Sharing out the kinetic energy in Li₂H⁶⁺ as a piece of the square lattice

Nuclei 1–3, of charges 3, 1, 3, are fixed in the xy plane at (0,0), (0,1) and (1,1). An electron in ℝ³, at distances r₁, r₂, r₃ from them, has H = −½Δ − 3/r₁ − 1/r₂ − 3/r₃ in atomic units. How well do fragments of fewer than 3 nuclei bound its ground energy E from below?

Bounds are rounded outwards (lower ones down, upper ones up). Gaps, and the percentages of them closed, come from the printed bounds.

The point group C₂v makes the sites within {1,3} equivalent. The distances are
site | to 1 | to 2 | to 3
1 | 0 | 1 | 1.41
2 | 1 | 0 | 1

If H is an average of Hamiltonians with charges on fewer sites, E is at least the average of their ground energies, since H's ground state is a trial state for each of these fragments. If each fragment's weight is shared among its images under C₂v, it's enough to match the total charges 6 on {1,3} and 1 on {2}. Single atoms do best with charge 7 each and the weights 6/7 and 1/7, which gives E ≥ −24.5. For more sites, a search with linear programs picks weights, and charges in steps of 0.5. Pairs are certified in spheroidal coordinates.

With nearest-neighbour pairs:
−½Δ − 6/r₁ − 1/r₂ (sites 1 apart) ≥ −19.01, weight 1
Its images average to H, so E ≥ −19.01.

With all pairs:
−½Δ − 3.5/r₁ − 3.5/r₂ (sites 1 apart) ≥ −10.38, weight 2/7
−½Δ − 3.5/r₁ − 3.5/r₃ (sites 1.41 apart) ≥ −8.91, weight 5/7
The charges add up: (2/7)(3.5) + (5/7)(7) = 6 on {1,3}; (2/7)(3.5) = 1 on {2}. So E ≥ −(2/7)(10.38) − (5/7)(8.91) ≥ −9.33.

All 3 nuclei together, with 16 Sturmian shells each, give −8.114 ≤ E ≤ −8.091 in 2.5 s. Gaps are measured from −8.091.
fragments | site sets tried | lower | gap/(−E) | previous gap closed | added time
atoms | 2 | −24.5 | 203% | – | –
nearest-neighbour pairs | 1 | −19.01 | 135% | 33% | 0.3 s
all pairs | 2 | −9.33 | 15% | 89% | 90 ms

By weight, the chosen pairs are 1.29 apart, against 1.14 over all 3 pairs. Searching again without one pair and its equivalents takes −9.33 to −19.01 for {1,3} and −10.31 for {1,2}. The pair bound lets each fragment choose its own state, with these uncertified moments:
state | ⟨−½Δ⟩ | ⟨1/r⟩ at 1,3 | ⟨1/r⟩ at 2
{1,2}, charges 3.5, 3.5 | 5.50 | 2.27 | 2.27
{1,3}, charges 3.5, 3.5 | 5.40 | 2.04 | –
all 3 | 3.8 | 1.79 | 1.19
On average they pay 5.43 of kinetic energy for 14.8 of attraction, where the real state pays 3.8 for 11.9.

The nuclei repel by at least 12.36, so the −9.33 from all pairs, unlike the atoms' bound, puts this geometry above −4.5, the energy of Li²⁺ and 2 distant bare nuclei.